Josephson array at offset charge 1/2 on the zigzag chain: moment bootstrap

On the infinite zigzag chain (short bonds join i to i + 1, and long bonds i to i + 2), each site has a phase θ and an integer charge n = −i∂/∂θ. A site has 2 short bonds and 2 long bonds. With ν = n − 1/2 and θ_ij = θ_i − θ_j,
H = ½ Σ ν_i² − (1/8) Σ_short cos θ_ij − (1/32) Σ_long cos θ_ij.
Bound the ground-state energy per site, e.

Bounds and proved ranges are rounded outwards (lower ends down, upper ends up). Gaps come from the rounded bounds.

A first lower bound is an uncertainty relation. Let C + iS = (1/8) Σ_short exp i(θ − θ_j) + (1/32) Σ_long exp i(θ − θ_j) around a site, so that C² + S² ≤ 25/256. For A = ν − i(0.8)S, A†A ≥ 0 reads ν² ≥ 0.8C − 0.64S². A site's energy is at least ½ν² − ½C ≥ 0.32C² − 0.1C − 1/32, so e ≥ −5/128. Using instead ν² ≥ 1/4 and C ≤ 5/16 gives −1/32.

Trial states give the upper bounds 0.0795 from a mean-field product with ⟨n⟩ = 0.50 and |⟨exp iθ⟩| = 0.58; 0.0742 from a product of clusters of 4 sites; 0.0725, 0.0710, 0.0707 and 0.0706 from matrix-product states of bond dimension 2, 4, 8 and 12.

The bootstrap works with the moments of a large periodic lattice's ground state, which stays a ground state when averaged over the space group, complex conjugation, the global phase and (θ, ν) → (−θ, −ν). Let 1 be a neighbour of site 0 across a short bond and 2 be a neighbour across a long bond, with a prime for another such neighbour, and average over the choices. Products are Weyl-ordered. Then
e = ½⟨ν²⟩ − (1/8)⟨cos(θ₀ − θ₁)⟩ − (1/32)⟨cos(θ₀ − θ₂)⟩.
Minimizing this under constraints that the ground state obeys gives a lower bound. For any operators O, the matrix ⟨O†O′⟩ is positive (positivity), and ⟨[H, O]⟩ = 0 (stationarity). As no O can lower the energy, the matrix G(O, O′) = ½⟨O†[H, O′] + O′†[H, O]⟩ is positive too (stability). For example,
⟨[H, ν₀ exp i(θ₀ − θ₁)]⟩ = −1/16 − (1/16)⟨cos(θ₁ − θ₁′)⟩ − (1/32)⟨cos(θ₁ − θ₂)⟩ − ⟨ν₀ν₁ cos(θ₀ − θ₁)⟩ + ⟨ν₀² cos(θ₀ − θ₁)⟩ + (1/16)⟨cos(2θ₀ − 2θ₁)⟩ + (1/16)⟨cos(2θ₀ − θ₁ − θ₁′)⟩ + (1/32)⟨cos(2θ₀ − θ₁ − θ₂)⟩ = 0
⟨[H, ν₀ exp i(θ₀ − θ₂)]⟩ = −1/64 − (1/8)⟨cos(θ₁ − θ₂)⟩ − (1/64)⟨cos(θ₂ − θ₂′)⟩ − ⟨ν₀ν₂ cos(θ₀ − θ₂)⟩ + ⟨ν₀² cos(θ₀ − θ₂)⟩ + (1/64)⟨cos(2θ₀ − 2θ₂)⟩ + (1/8)⟨cos(2θ₀ − θ₁ − θ₂)⟩ + (1/64)⟨cos(2θ₀ − θ₂ − θ₂′)⟩ = 0
G(ν, ν) = (1/8)⟨cos(θ₀ − θ₁)⟩ + (1/32)⟨cos(θ₀ − θ₂)⟩
G(exp(iθ), exp(iθ)) = 1/2
G(ν exp(iθ), ν exp(iθ)) = 1/8 + (3/2)⟨ν²⟩ + (1/8)⟨cos(θ₀ − θ₁)⟩ + (1/32)⟨cos(θ₀ − θ₂)⟩
G(exp(iθ), ν exp(iθ)) = 1/4 + ⟨ν²⟩

The first rung is positivity for the operators 1, ν₀, and ν_j and exp ±iθ_0j for the 4 neighbours j of site 0. Later rungs add stationarity and stability, which grow with the moments in use, and these groups of operators (not counting any that the first rung has):
phases (29 operators): exp iθ within seven steps
far (42 operators): ν and exp iθ_ij on bonds with an end within two steps
two-step (20 operators): exp iθ_ik for two-step paths ijk that contain site 0
doubles (44 operators): exp 2iθ_ij on bonds at site 0, and exp ±i(θ_ji + θ_jk) for paths ijk that contain site 0
kicks (26 operators): exp iθ_i times 1, ν_i, ν_j or exp iθ_ij on the same bonds
currents (16 operators): ν_i exp ±iθ_ij there
integers: ⟨O†N(N − 1)O′⟩ is positive for phase factors O, as N = n₀ or n₀ + n_j is a whole number
Each dual certificate is checked in interval arithmetic. Its residual is controlled by a priori bounds from ⟨ν²⟩ ≤ 0.57, which holds because e is at most the energy of n = 0.

Each row keeps the earlier constraints. Where there was a choice, the first column shows the gap that each candidate would leave, and the best was taken. Gaps to 0.0706 are relative to the best trial state's gain over the state n = 0, which is 1/8 − 0.0706 = 0.0544.
gap if added | added | moments | largest matrix | e ≥ | gap | seconds (other candidates excluded)
– | first rung | 15 | 14 | −0.0236 | 173% | 0.02
phases 173%, far 169%, two-step 166%, doubles 154%, kicks 150%, currents 151%, integers 75%, stationarity 173%, stability 173% | integers | 89 | 14 | 0.0299 | 75% | 0.03
phases 75%, far 70%, two-step 69%, doubles 54%, kicks 27%, currents 28%, stationarity 74%, stability 75% | kicks | 107 | 26 | 0.0558 | 27% | 0.07
phases 21%, far 27%, two-step 27%, doubles 27%, currents 21%, stationarity 23%, stability 25% | currents | 111 | 30 | 0.0592 | 21% | 0.08
phases 15%, far 17%, two-step 16%, doubles 18%, stationarity 20%, stability 20% | phases | 183 | 50 | 0.0626 | 15% | 0.1
far 15%, two-step 14%, doubles 14%, stationarity 14%, stability 15% | two-step | 363 | 50 | 0.0629 | 14% | 0.2
far 14%, doubles 13%, stationarity 14%, stability 14% | doubles | 541 | 94 | 0.0635 | 13% | 0.5
far 13%, stationarity 13%, stability 13% | stationarity | 541 | 94 | 0.0638 | 13% | 0.5
far 12%, stability 12% | stability | 948 | 94 | 0.0641 | 12% | 3
– | far | 1246 | 130 | 0.0642 | 12% | 5
The last rung has 132 stationarity equations. Its gap is 147% without integers, 14% without currents, 13% without doubles, 13% without kicks, 13% without stationarity and still 12% without any one of two-step, stability, phases or far.

Some optimal moments of the first and last rungs follow. They are uncertified, and quantities at an optimum use their unrounded values. Extremizing a moment on the last rung, with the energy held below the best trial state's, proves a range for it. A dash marks a first-rung moment that isn't in e, or a range that wasn't calculated.
moment | first rung | last rung | proved range
⟨ν²⟩ | 0.045 | 0.262 | 0.255 to 0.282
⟨cos(θ₀ − θ₁)⟩ | 0.301 | 0.441 | 0.366 to 0.463
⟨cos(θ₀ − θ₂)⟩ | 0.26 | 0.37 | 0.21 to 0.44
⟨ν₀ν₁⟩ | – | −0.079 | –
⟨cos(2θ₀ − 2θ₁)⟩ | – | 0.013 | –
At the last optimum, G(exp(iθ), ν exp(iθ))² ≤ G(exp(iθ), exp(iθ)) G(ν exp(iθ), ν exp(iθ)) reads 0.512² ≤ 0.500 × 0.584. In all, 0.0642 ≤ e ≤ 0.0706.

With integers, kicks, currents, phases and two-step added, at other Josephson couplings:
factor | e ≥ | trial state's e | ⟨ν²⟩
1/4 | 0.1106 | 0.1129 | 0.2499 to 0.2589
1/2 | 0.0955 | 0.0997 | 0.249 to 0.272
2 | −0.012 | 0.003 | 0.25 to 0.39
4 | −0.187 | −0.161 | 0.28 to 0.56